Twelve electrons with spin and two valleys in a two-dimensional parabolic dot

N = 12 electrons with spin and two valleys have H = Σ½(pᵢ² + rᵢ²) + ΣV(rᵢⱼ) on ℝ², in oscillator units, with V = 2/r for each of 66 pair distances r. E is the ground-state energy.

Bounds are rounded outwards (lower ones down, upper ones up). Gaps come from the printed numbers.

Filling shells gives 4 × 1 + 8 × 2 = 20 for V = 0, of which 19 is internal. Keeping fractions x of the internal kinetic energy and y of the trap leaves 19√(xy).

Tangent: convexity in r² gives 1/r ≥ 3/(2 × 3.05) − r²/(2 × 3.05³). Over 66 pairs that uses 12 × 2/3.05³ = 0.84589 of the trap, so E ≥ 1 + 19√0.15411 + 198/3.05, at least 73.37.

Pairs: give them 0.9 of the kinetic energy and 0.99 of the trap, as 1.8p²/12 + 0.99r²/24 + 2/r each. Its levels are certified to be at least 1.1717 if even and 1.1906 if odd, and the Young diagram [4³] allows the most even pairs, (66 + 6)/2 = 36. So E ≥ 1 + 19√(0.1 × 0.01) + 36 × 1.1717 + 30 × 1.1906 ≥ 79.50. Giving them everything, as Hall and Post do, yields 79.72, which is better.

Onsager: centre a countercharge 12 on the centre of mass, ρ = 0, with surface density ∝ √(4.05² − ρ²). In the plane its potential is at least 9π(1 − ρ²/32.805)/4.05, and its self-energy is 43.2π/4.05. Spreading each electron on a sphere of radius 4.05/√36 costs at most √36/4.05. As field energy is positive, ΣV + 0.85125 × ½Σρᵢ² ≥ 2 × (50.265 − 17.778) up to rounding, so E ≥ 1 + 19√0.14875 + 64.974, at least 73.30.

From above, take the closed-shell determinant at internal frequency Ω. By relative quanta q, with 1/r in units of √(πΩ/2):
q | pairs | ⟨1/r⟩ | product
0 | 27 | 1 | 27.000
1 | 30 | 1/2 | 15.000
2 | 9 | 1/2 | 4.500
The sum is 46.500, so the energy is 1 + 9.5(Ω + 1/Ω) + 116.558√Ω, and Ω = 0.28 gives E ≤ 99.27.

Relative to the shift 99.27 − 20, the gaps are 33% for the tangent, 25% for pairs and 33% for Onsager, so 79.72 ≤ E ≤ 99.27.

For other N:
N | free | tangent point | tangent bound | radius | Onsager | Ω | upper
6 | 8 | 2.5 | 22.37 | 3.35 | 19.67 | 0.34 | 30.26
11 | 18 | 2.95 | 63.36 | 3.95 | 62.39 | 0.29 | 85.59
13 | 23 | 3.1 | 84.33 | 4.15 | 85.33 | 0.28 | 114.08
24 | 56 | 3.8 | 238.35 | 5 | 262.23 | 0.25 | 322.91